Effective mass along ∇x from the ground state's density, in a simple cubic lattice with space group Pm3̄m

In the infinite continuum, H = −∇² + (∇²√ρ)/√ρ has ground state √ρ, where

ρ = 1 + 0.15 C₁ − 0.06 C₂
C₁ = cos x + cos y + cos z
C₂ = cos(x + y) + cos(x − y) + cyclic

For small k along ∇x the lowest band is φ|k|². Bound φ = m/m*, which is also a mean-field condensate's superfluid fraction at this density. “+ cyclic” adds the two images, under x → y → z → x, of all the terms before it in its sum.

Bounds are rounded outwards (lower ones down, upper ones up). Percentages come from the printed numbers.

For periodic u, the state √ρ exp(iκ(x + u)) has energy κ²J, where J = ⟨ρ|∇(x + u)|²⟩ is a mean over the cell. The best u is exact to order κ², so φ = min J. Subdivision and a term-by-term estimate prove 0.19 ≤ ρ ≤ 1.28, so φ ≥ 0.19. By Cauchy–Schwarz, any conserved current also gives a lower bound. A uniform one gives φ ≥ 1/⟨1/ρ⟩ ≥ 0.92, and straight streamlines (Leggett) the mean of each line's harmonic mean, φ ≥ 0.97. At fixed x, ρ averages to 1 + 0.15 cos x, so the best u(x) gives the harmonic mean of that, φ ≤ 0.989.

Any u has a residual r = ∇·ρ∇(x + u), and correcting it would lower J by exactly ⟨r (−∇·ρ∇)⁻¹ r⟩. Replacing ρ there by its extremes puts the minimum between J − R/0.19 and J − R/1.28, where R = ⟨r (−∇²)⁻¹ r⟩. These nine waves are needed, with −∇²f = tf:

wave | t | mean square
f₁ = sin x | 1 | 1/2
f₂ = sin x cos y + sin x cos z | 2 | 1/2
f₃ = sin x cos y cos z | 3 | 1/8
f₄ = sin 2x | 4 | 1/2
f₅ = sin 2x cos y + sin 2x cos z | 5 | 1/2
f₆ = sin x cos 2y + sin x cos 2z | 5 | 1/2
f₇ = sin 2x cos y cos z | 6 | 1/8
f₈ = sin x cos 2y cos z + sin x cos y cos 2z | 6 | 1/4
f₉ = sin 2x cos 2y + sin 2x cos 2z | 8 | 1/2

∇x·∇C₁ = −f₁ and ∇x·∇C₂ = −2 f₂. So u = 0 has r = −0.15 f₁ + 0.12 f₂ and R = 0.15²×(1/2)/1 + 0.12²×(1/2)/2 ≈ 0.01485, giving 0.921 ≤ φ ≤ 0.989, which gains nothing from below. Next vary u in f₁ and f₂.

−∇·(C₁∇f₁) = f₂ + f₄
−∇·(C₂∇f₁) = 2 f₃ + 2 f₅
−∇·(C₁∇f₂) = f₁ + 4 f₃ + (3/2) f₅ + (3/2) f₆
−∇·(C₂∇f₂) = f₂ + 2 f₄ + 6 f₇ + 3 f₈ + 2 f₉

With coefficients c₁ and c₂, J = 1 + 0.15 c₁ − 0.12 c₂ + 0.5 c₁² + 0.15 c₁c₂ + 0.97 c₂². Near its minimum, u = −0.16 f₁ + 0.07 f₂ has J ≈ 0.983473 and
r = −0.0005 f₁ + 0.0082 f₂ − 0.0612 f₃ + 0.0324 f₄ − 0.03495 f₅ − 0.01575 f₆ + 0.0252 f₇ + 0.0126 f₈ + 0.0084 f₉.
Then R ≈ 0.000475 (its largest parts being 33% from f₃, 28% from f₄ and 26% from f₅), so 0.9809 ≤ φ ≤ 0.9832. The best u has the symmetry of ∇x·∇ρ, and all such waves up to a cutoff give:

symmetrized waves in u | J ≤ | φ ≥ | φ ≤ | width/(1 − φ) | time
2 with t ≤ 2 | 0.9835 | 0.9808 | 0.9831 | 13% | 0.9 ms
6 with t ≤ 5 | 0.98289 | 0.98228 | 0.98280 | 3.0% | 1 ms
14 with t ≤ 10 | 0.982738 | 0.982666 | 0.982727 | 0.35% | 1 ms
32 with t ≤ 19 | 0.9827173 | 0.9827119 | 0.9827165 | 0.027% | 1 ms
72 with t ≤ 35 | 0.98271556 | 0.98271535 | 0.98271553 | 0.0010% | 2 ms

So 1.01758847 ≤ m*/m ≤ 1.01758867. Second order in ρ − 1 gives 1 − 0.01485, which is provably too high, by about 14% of 1 − φ.

Changing the modulation gives:

ρ | second order | certified φ
1 + 0.075 C₁ − 0.03 C₂ | 0.9963 | [0.9960, 0.9961]
1 − 0.075 C₁ + 0.03 C₂ | 0.9963 | [0.9964, 0.9965]
1 − 0.06 C₂ | 0.9964 | [0.9962, 0.9963]
1 + 0.15 C₁ | 0.9888 | [0.9885, 0.9886]